Order of two Bloch levels at Γ in a tetragonal lattice with space group P42₁2

A particle in the infinite continuum has H = −∇² + V, with

V = 0.2 C₁ + 0.1 C₂ + 0.2 C₃
C₁ = cos z
C₂ = cos x sin z − cos y sin z
C₃ = sin 2x sin y cos z + sin x sin 2y cos z

The coordinates are the phases bᵢ·r of the cell's reciprocal basis, so ∇² = ∂x² + ∂y² + 1.5∂z², with energies in units of ħ²b₁²/2m. Reciprocal vectors G = (h, j, l) have integer entries, and |G|² = h² + j² + 1.5l².

At Bloch vector k = (0, 0, 0), sector A is even under (x, y, z) → (−y + π, x + π, z), and odd under (−x + π, y + π, −z). Sector B is even under (x + π, −y + π, −z), and odd under (−x + π, y + π, −z). Bound their lowest levels, E_A and E_B, and Δ = E_B − E_A.

Bounds are rounded outwards (lower ones down, upper ones up), and each term in a sum's upper bound is rounded up. Percentages and bounds on Δ come from the printed numbers.

Term by term V ≥ −(0.2×1 + 0.1×2 + 0.2×2) = −0.8, and subdividing the cell proves V ≥ v = −0.508.

Sector A has symmetrized waves of kinetic energy 1, 1.5, 2.5, …, of which six are needed.

function | kinetic energy t | mean square
f₁ = cos x − cos y | 1 | 1
f₂ = sin z | 1.5 | 1/2
f₃ = cos x cos z − cos y cos z | 2.5 | 1/2
f₄ = cos x cos y sin z | 3.5 | 1/8
f₅ = cos 2x sin z + cos 2y sin z | 5.5 | 1/2
f₆ = sin 3x sin y cos z − sin x sin 3y cos z | 11.5 | 1/4

C₁f₁ = f₃
C₂f₁ = f₂ − 2 f₄ + (1/2) f₅
C₃f₁ = (1/2) f₆
Vf₁ = 0.1 f₂ + 0.2 f₃ − 0.2 f₄ + 0.05 f₅ + 0.1 f₆

So f₁ has energy θ = 1, and squared couplings (after normalization) w₂ = 0.1²/2 = 0.005, w₃ = 0.2²/2 = 0.02, w₄ = 0.2²/8 = 0.005, w₅ = 0.05²/2 = 0.00125 and w₆ = 0.1²/4 = 0.0025. W = V − v is nonnegative with mean 0.508 in f₁, so Cauchy–Schwarz gives W ≥ |Wf₁⟩⟨Wf₁|/⟨f₁, Wf₁⟩ (Aronszajn). This rank-one term lifts the lowest level of −∇² + v from 0.492 to at least E, for any E between that and the next level, 0.992, at which Σ w/(t + v − E) ≤ 0.508²/(E − 0.492) − 0.508. At E = 0.921 the left side is 0.005/0.071 + 0.02/1.071 + 0.005/2.071 + 0.00125/4.071 + 0.0025/10.071 ≤ 0.0705 + 0.0187 + 0.0025 + 0.0004 + 0.0003 = 0.0924 and the right is at least 0.0935, so E_A ≥ 0.921. V averages 0 in f₃, so f₁ + u f₃ has energy (1 + 0.2 u + 1.25 u²)/(1 + 0.5 u²), and u = −0.13 gives E_A ≤ 0.987.

Sector B starts at t = 1, 2, 2.5, …, of which eight are needed.

function | t | mean square
g₁ = sin y | 1 | 1/2
g₂ = sin y cos z | 2.5 | 1/4
g₃ = cos x sin y sin z | 3.5 | 1/8
g₄ = sin x cos y cos z | 3.5 | 1/8
g₅ = sin 2x cos z | 5.5 | 1/4
g₆ = sin 2y sin z | 5.5 | 1/4
g₇ = sin 2x cos 2y cos z | 9.5 | 1/8
g₈ = sin x cos 3y cos z | 11.5 | 1/8

C₁g₁ = g₂
C₂g₁ = g₃ − (1/2) g₆
C₃g₁ = (1/2) g₄ + (1/2) g₅ − (1/2) g₇ − (1/2) g₈
Vg₁ = 0.2 g₂ + 0.1 g₃ + 0.1 g₄ + 0.1 g₅ − 0.05 g₆ − 0.1 g₇ − 0.1 g₈

Here θ = 1, and w₂ = 0.2²/2 = 0.02, w₃ = 0.1²/4 = 0.0025, w₄ = 0.1²/4 = 0.0025, w₅ = 0.1²/2 = 0.005, w₆ = 0.05²/2 = 0.00125, w₇ = 0.1²/4 = 0.0025 and w₈ = 0.1²/4 = 0.0025. Now W has mean 0.508, and E = 0.976 lies between 0.492 and 1.492. The sum is 0.02/1.016 + 0.005/2.016 + 0.00625/4.016 + 0.0025/8.016 + 0.0025/10.016 ≤ 0.0197 + 0.0025 + 0.0016 + 0.0004 + 0.0003 = 0.0245, against 0.508²/0.484 − 0.508 ≥ 0.0251, so E_B ≥ 0.976. V averages 0 in g₂, so g₁ + u g₂ has energy (1 + 0.2 u + 1.25 u²)/(1 + 0.5 u²), and u = −0.13 gives E_B ≤ 0.987.

So far −0.011 ≤ Δ ≤ 0.066, which leaves the order open. Now let P project on a sector's n functions of least kinetic energy, listed above or not. Ritz's upper bound ignores the rest. Schur's lower bound keeps the couplings to them, but lowers V to −0.508 among them. Aronszajn's lowers W = V + 0.508 ≥ 0 to WP(PWP)⁻¹PW, and also bounds the second level, which Temple's inequality needs.

sector | n | Ritz (upper) | Schur | Aronszajn | Temple | (upper − best lower)/splitting | time
A | 1 | 1.000 | 0.914 | 0.921 | 0.413 | 987% | 4 ms
A | 3 | 0.9773 | 0.9742 | 0.9742 | 0.9602 | 39% | 5 ms
A | 7 | 0.97504 | 0.97477 | 0.97477 | 0.97015 | 3.4% | 4 ms
A | 16 | 0.97503 | 0.97477 | 0.97477 | 0.97028 | 3.2% | 6 ms
A | 37 | 0.97478678 | 0.97478672 | 0.97478672 | 0.97478483 | 0.00075% | 9 ms
B | 1 | 1.000 | 0.975 | 0.976 | 0.926 | 300% | 5 ms
B | 4 | 0.9868 | 0.9821 | 0.9821 | 0.9700 | 59% | 5 ms
B | 9 | 0.9848 | 0.9825 | 0.9826 | 0.9732 | 27% | 5 ms
B | 20 | 0.98334 | 0.98276 | 0.98276 | 0.97821 | 7.2% | 7 ms
B | 47 | 0.9827942 | 0.9827928 | 0.9827928 | 0.9827739 | 0.017% | 13 ms
B | 104 | 0.98279290 | 0.98279289 | 0.98279289 | 0.98279271 | 0.00012% | 31 ms

Hence 0.00800611 ≤ Δ ≤ 0.00800618, and A is lower. Among all the levels at this k (uncertified), E_A is band 2.

First-order perturbation theory gives Δ = 0, missing the splitting. Second order gives 1 − 0.005/0.5 − 0.02/1.5 − 0.005/2.5 − 0.00125/4.5 − 0.0025/10.5 ≈ 0.974151 for A, which is provably too low, by about 7.9% of |Δ|. For B it gives 1 − 0.02/1.5 − 0.005/2.5 − 0.00625/4.5 − 0.0025/8.5 − 0.0025/10.5 ≈ 0.982746, which is provably too low, by about 0.59% of |Δ|.

Against E_B ≈ 0.982793, at n = 9 the Ritz value, 0.984743, is 0.001950 too high and the Schur bound, 0.982593, is 0.000200 too low. The omitted part of the state has mean kinetic energy 6.3 and mean potential −0.03 (uncertified), where the bound assumes −0.508. Giving every omitted function the least of their kinetic energies, 5.5, makes the Schur bound 0.981890, which multiplies its error by 4.5. Using the floor −0.8 instead makes the Schur bound 0.982450, which multiplies its error by 1.7.